The ground-state spin of Mn₆ as a face-sharing double cubane

All 6 sites are Mn³⁺ (s = 2). H = Σ J Sᵢ·Sⱼ over 11 bonds (model values, cm⁻¹):
J = 12 on 1–2, 1–3, 1–4, 2–5, 2–6
J = 10 on 3–4, 5–6
J = 4 on 1–5, 1–6, 2–3, 2–4
Without diagonalizing, which total spin from 0 to 12 has the least energy E(S)? M is the total Sᶻ.

Bounds are rounded outwards (lower ones down, upper ones up) unless marked “about”. Differences and the percentage come from the printed bounds.

Lieb–Mattis fails on the loop 1–2–3–1, with its 3 antiferromagnetic bonds. A best collinear state turns 2, 3, 5 down and frustrates 1–4, 1–6, 2–3, 2–5, for an energy −384 + 2×128 = −128 and |M| = 0. Others tie with it at |M| = 4.

S(A) sums the spins on the sites A, and a ⊗ b → c gives the sizes of two spins and of their sum. In a coupled state Sᵢ acts as gᵢS(A) (projection theorem), with g = 1 at first. Joining A to B adds the energy K times the product S(A)·S(B), where K = Σ J gᵢgⱼ over the bonds between them:
  S₅ with S₆, 2 ⊗ 2 → 1: product (2 − 6 − 6)/2 = −5, K = 10, energy −50; g scales by 1/2 and 1/2.
  S₂ with S(5,6), 2 ⊗ 1 → 1: product (2 − 6 − 2)/2 = −3, K = 2×12×(1/2) = 12, energy −36; g scales by (6 − 3)/2 = 3/2 and −1/2.
  S₁ with S(2,5,6), 2 ⊗ 1 → 1: product (2 − 6 − 2)/2 = −3, K = 12×(3/2) + 2×4×(−1/4) = 16, energy −48; g scales by (6 − 3)/2 = 3/2 and −1/2.
  S(1,2,5,6) with S₃, 1 ⊗ 2 → 2: product (6 − 2 − 6)/2 = −1, K = 12×(3/2) + 4×(−3/4) = 15, energy −15; g scales by (2 − 1)/6 = 1/6 and 5/6.
  S(1,2,3,5,6) with S₄, 2 ⊗ 2 → 0: product (0 − 6 − 6)/2 = −6, K = 12×(1/4) + 4×(−1/8) + 10×(5/6) = 65/6, energy −65.
So min E ≤ −50 − 36 − 48 − 15 − 65 = −214, with S = 0. A matrix-product state certifies E(0) ≤ −214.63. Any sector with a lower bound above that is out.

Split H − 28M into solvable pieces, whose minima add up to a lower bound. M′ is a piece's own M:
  S(1,2,3)² is least at spin 0: 0; likewise S(1,2,4)², S(1,2,5)² and S(1,2,6)²
  4 S(1,3,4)² − 24M′ is least at spin 2: 4×6 − 24×2 = −24; likewise S(2,5,6)²
  S(1,2,3,4)² − 2M′ is least at spin 0: 0 − 2×0 = 0; likewise S(1,2,5,6)²
Bonds in several pieces get their full J: 6×2 = 12 on 1–2; 8 + 2×2 = 12 on 1–3; 2×2 = 4 on 1–5; 8 + 2 = 10 on 3–4 (and bonds equivalent by symmetry). The pieces' fields total 24 + 2×2 = 28 on 1, 2; 24 + 2 = 26 on 3, 4, 5, 6. The field missing on single spins costs at most 4×2×2 = 16. Subtract the squares' s(s+1) terms, 264. The sum is −2×24 − 16 − 264 = −328, so at M = S, E(S) ≥ −328 + 28S. That reaches −214.63 at S ≈ 4.05, and excludes S ≥ 5.

A moment bound minimizes ⟨H⟩ requiring only ⟨O†O⟩ ≥ 0 for spin polynomials O of a given degree (at degree 3, scalars and vectors on connected sites), and that S² acts as S(S+1) in the moments used. Optimality adds two facts about a sector's lowest state: ⟨[H, Sᵢ·Sⱼ×Sₖ]⟩ = 0, and ⟨[O, [H, O]]⟩ ≥ 0 for O = Σ c Sᵢ·Sⱼ. Certified bounds on E(S) (costs are for S = 0), with a dash where one wasn't run:
S | multiplets | degree 1 (5 moments, <0.1 s) ≥ | degree 2 (33, <0.1 s) ≥ | + optimality (33, <0.1 s) ≥ | + degree 3 (135, 2 s) ≥ | trial ≤
0 | 65 | −230.41 | −217.77 | −217.76 | −217.10 | −214.63
1 | 180 | −227.55 | −213.47 | −213.44 | −212.65 | −212.04
2 | 260 | −221.83 | −205.01 | – | – | –
3 | 295 | −213.26 | −192.90 | – | – | –
4 | 285 | −201.83 | – | – | – | –
The spins not listed are already excluded.

Degree 1 removes S = 3 and 4; degree 2 removes S = 1 and 2. E(0) is enclosed to 2.47 cm⁻¹ (1.2% of 214.63). So the ground state has S = 0. The lowest level of another spin lies between −212.65 + 214.63 = 1.98 and −212.04 + 217.1 = 5.06 cm⁻¹ higher. In H − hM, no higher spin crosses before h = 1.98 cm⁻¹, about 2.1 T at g = 2 (0.9337 cm⁻¹ per tesla).

Uncertified, symmetrized ⟨Sᵢ·Sⱼ⟩ at S = 0 in the last relaxation (trial state in brackets), for one bond of each symmetry class: −4.22 (−4.81) on 1–2, −2.11 (−1.48) on 1–3, 1.22 (0.89) on 1–5, −4.23 (−5.00) on 3–4.